Effective mass along ∇x from the ground state's density, in a base-centred orthorhombic lattice with space group Cmcm

In the infinite continuum, H = −∇² + (∇²√ρ)/√ρ has ground state √ρ, where

ρ = 1 + 0.5 C₁ + 0.15 C₂
C₁ = cos x cos y
C₂ = sin 2y sin z

The coordinates are the phases of the reciprocal basis vectors, in which ∇² = ∂x² + 0.75∂y² + 1.25∂z². For small k along ∇x the lowest band is φ|k|². Bound φ = m/m*, which is also a mean-field condensate's superfluid fraction at this density.

Bounds are rounded outwards (lower ones down, upper ones up). Percentages come from the printed numbers.

For periodic u, the state √ρ exp(iκ(x + u)) has energy κ²J, where J = ⟨ρ|∇(x + u)|²⟩ is a mean over the cell. The best u is exact to order κ², so φ = min J. Subdividing the cell proves 0.43 ≤ ρ ≤ 1.57, so φ ≥ 0.43. By Cauchy–Schwarz, any conserved current also gives a lower bound. A uniform one gives φ ≥ 1/⟨1/ρ⟩ ≥ 0.92, and straight streamlines (Leggett) the mean of each line's harmonic mean, φ ≥ 0.93. At fixed x, ρ averages to 1, so no u(x) improves on φ ≤ 1.

Any u has a residual r = ∇·ρ∇(x + u), and correcting it would lower J by exactly ⟨r (−∇·ρ∇)⁻¹ r⟩. Replacing ρ there by its extremes puts the minimum between J − R/0.43 and J − R/1.57, where R = ⟨r (−∇²)⁻¹ r⟩. These five waves are needed, with −∇²f = tf:

wave | t | mean square
f₁ = sin x cos y | 1.75 | 1/4
f₂ = sin x sin y sin z | 3 | 1/8
f₃ = sin 2x | 4 | 1/2
f₄ = sin 2x cos 2y | 7 | 1/4
f₅ = sin x sin 3y sin z | 9 | 1/8

∇x·∇C₁ = −f₁ and ∇x·∇C₂ = 0. So u = 0 has r = −0.5 f₁ and R = 0.5²×(1/4)/1.75 ≈ 0.03571, giving 0.916 ≤ φ ≤ 0.978, which gains nothing from below. Next vary u in f₁.

−∇·(C₁∇f₁) = (1/2) f₃ + (7/8) f₄
−∇·(C₂∇f₁) = (1/8) f₂ + (13/8) f₅

With coefficient c₁, J = 1 + 0.25 c₁ + 0.4375 c₁². Near its minimum, u = −0.29 f₁ has J ≈ 0.96429 and
r = 0.0075 f₁ + 0.0054375 f₂ + 0.0725 f₃ + 0.126875 f₄ + 0.0706875 f₅.
Then R ≈ 0.00131 (its largest parts being 50% from f₃, 44% from f₄ and 5.3% from f₅), so 0.9612 ≤ φ ≤ 0.9635. The best u has the symmetry of ∇x·∇ρ, and all such waves up to a cutoff give:

symmetrized waves in u | J ≤ | φ ≥ | φ ≤ | width/(1 − φ) | time
1 with t ≤ 1.75 | 0.9643 | 0.9613 | 0.9635 | 5.9% | 0.8 ms
3 with t ≤ 4 | 0.9637 | 0.9620 | 0.9633 | 3.5% | 0.7 ms
7 with t ≤ 8.25 | 0.96304 | 0.96271 | 0.96295 | 0.65% | 0.8 ms
16 with t ≤ 15.75 | 0.962896 | 0.962871 | 0.962889 | 0.048% | 0.9 ms
38 with t ≤ 27 | 0.96288378 | 0.96288241 | 0.96288341 | 0.0027% | 5 ms

So 1.0385473 ≤ m*/m ≤ 1.0385485. Second order in ρ − 1 gives 1 − 0.03571, which is provably too high, by about 3.8% of 1 − φ. Along ∇y, φ lies in [0.9679, 0.9680], so that direction is lighter. Along ∇z, φ lies in [0.9982, 0.9983], so that direction is lighter.

Changing the modulation gives:

ρ | second order | certified φ
1 + 0.25 C₁ + 0.075 C₂ | 0.9911 | [0.9909, 0.9910]
1 + 0.15 C₂ | 1 | 1
1 + 0.5 C₁ | 0.9643 | [0.9629, 0.9630]